Bounds on the addition energy of a seven-site cluster with 10 bonds in the Hubbard model

The seven sites have one orbital each, and the 10 bonds are 1–2–3–4–5–6, 1–4, 1–5, 2–5, 3–5 and 5–7. The Hamiltonian is H = −t Σ hᵢⱼ + U Σ nᵢ↑nᵢ↓, where hᵢⱼ = Σσ (c†ᵢσ cⱼσ + h.c.) hops along a bond. Here t = −1 and U = 6, so energies are in units of |t|.

E(N) is the lowest energy of this finite lattice model with N electrons and any spin. We bound Δ = E(9) + E(7) − 2E(8).

Bounds are rounded outwards (lower ones down, upper ones up, after a tiny safety margin that can shift even round values). Differences and percentages come from the printed numbers.

The one-electron levels are −2 (twice), 0 (three times), 0.586 and 3.414, so eight free electrons leave an open shell, with four in the three orbitals at 0.

energy | N = 7 | N = 8 | N = 9 | second difference
free electrons | −8.000 | −8.000 | −8.000 | 0.000
least interaction energy | 0 | 6 | 12 | 0
best determinant found (upper bounds) | −2.535 | 1.520 | 6.905 | 1.330
Lanczos vector (upper bounds) | −3.139 | 0.882 | 6.213 | 1.310

The Lanczos vectors have spins 1/2, 0 and 1/2. To prove Δ > 0, lower bounds on E(7) and E(9) must add up to more than 2×(0.882) = 1.764. For each N we minimize ⟨H⟩ over moments for which ⟨A†B⟩ is a positive semidefinite matrix and ⟨A†(Σnᵢ − N)⟩ = 0, averaging over the 16 permutations of the sites that preserve H, and verify the dual solution in interval arithmetic. For N = 7 and 9 every multiplet has a member with total Sᶻ = ½, so that is fixed too. At odd N, operators that lead to an impossible sector are set to annihilate the state. Rung 0 draws A and B from 1, cᵢσ, nᵢ, nᵢ↑nᵢ↓, cᵢ↑cᵢ↓ and the spins Sᵢ, and each later rung adds a family, all together with adjoints, spin-rotated images and i ↔ j.

rung | added | most moments | seconds | E(7) ≥ | E(8) ≥ | E(9) ≥ | Δ ≥ | Δ ≤
0 | – | 78 | 0.2 | −7.958 | −2.001 | 3.999 | −5.723 | 7.076
1 | nᵢ↓cᵢ↑ on the 7 sites | 108 | 0.1 | −4.203 | −0.189 | 5.382 | −0.585 | 3.452
2 | Sᶻᵢcⱼ↑ + S⁻ᵢcⱼ↓ on the 10 bonds | 220 | 0.4 | −3.475 | 0.569 | 5.841 | 0.602 | 1.936
3 | Sᶻᵢcₖ↑ + S⁻ᵢcₖ↓ on the 11 pairs i, k two bonds apart | 383 | 0.7 | −3.207 | 0.778 | 6.042 | 1.071 | 1.518
4 | nᵢcⱼ↑ on the 10 bonds | 547 | 1.5 | −3.191 | 0.815 | 6.067 | 1.112 | 1.444
5 | Sᶻᵢ(nⱼ↓ − ½)cⱼ↑ + S⁻ᵢ(nⱼ↑ − ½)cⱼ↓ on the 10 bonds | 772 | 3.7 | −3.172 | 0.853 | 6.093 | 1.157 | 1.368
6 | c†ᵢσ cⱼσ′ and cᵢσ cⱼσ′ on the 10 bonds | 826 | 4.5 | −3.167 | 0.860 | 6.103 | 1.172 | 1.354
7 | S⁺ᵢcⱼ↓ on the 10 bonds | 999 | 18 | −3.164 | 0.860 | 6.116 | 1.188 | 1.354

Rung 2 is the first to prove Δ > 0. By the last, eight electrons are favoured over both 7 and 9 for every chemical potential between 0.882 + 3.164 = 4.046 and 6.116 − 0.882 = 5.234. The last brackets on the three energies are 0.025, 0.022 and 0.097 wide, which makes that on Δ 0.166 wide, or 13% of the trial states' |Δ|.

Rung 7 gives these bounds when it is told less about the sector.

rung 7 with | E(7) ≥ | E(8) ≥ | E(9) ≥ | Δ ≥ | Δ ≤
no condition on Sᶻ | −3.170 | 0.860 | 6.090 | 1.156 | 1.354
only ⟨Σnᵢ⟩ = N | −3.170 | 0.859 | 6.089 | 1.155 | 1.356

These are some of the last rung's uncertified moments, with the symmetry-averaged trial states' in brackets.

moment | N = 7 | N = 8 | N = 9
⟨n₁⟩ | 1.016 (1.017) | 1.115 (1.111) | 1.344 (1.345)
⟨n₅⟩ | 0.973 (0.970) | 1.339 (1.349) | 1.368 (1.370)
⟨n₆⟩ | 0.981 (0.981) | 1.101 (1.103) | 1.129 (1.124)
Σ⟨nᵢ↑nᵢ↓⟩ | 0.394 (0.389) | 1.226 (1.225) | 2.153 (2.161)

Around other electron numbers, rung 7 gives:

N | E(N) ≥ | E(N) ≤ | Δ ≥ | trial Δ | Δ ≤
4 | −5.954 | −5.946 | – | – | –
5 | −5.475 | −5.458 | 0.265 | 0.414 | 0.448
6 | −4.697 | −4.556 | 0.473 | 0.515 | 0.797
7 | −3.164 | −3.139 | 2.441 | 2.604 | 2.654
8 | 0.860 | 0.882 | 1.188 | 1.310 | 1.354
9 | 6.116 | 6.213 | −0.055 | −0.025 | 0.169
10 | 11.511 | 11.519 | 0.651 | 0.750 | 0.766
11 | 17.573 | 17.575 | 0.254 | 0.263 | 0.267
12 | 23.893 | 23.894 | – | – | –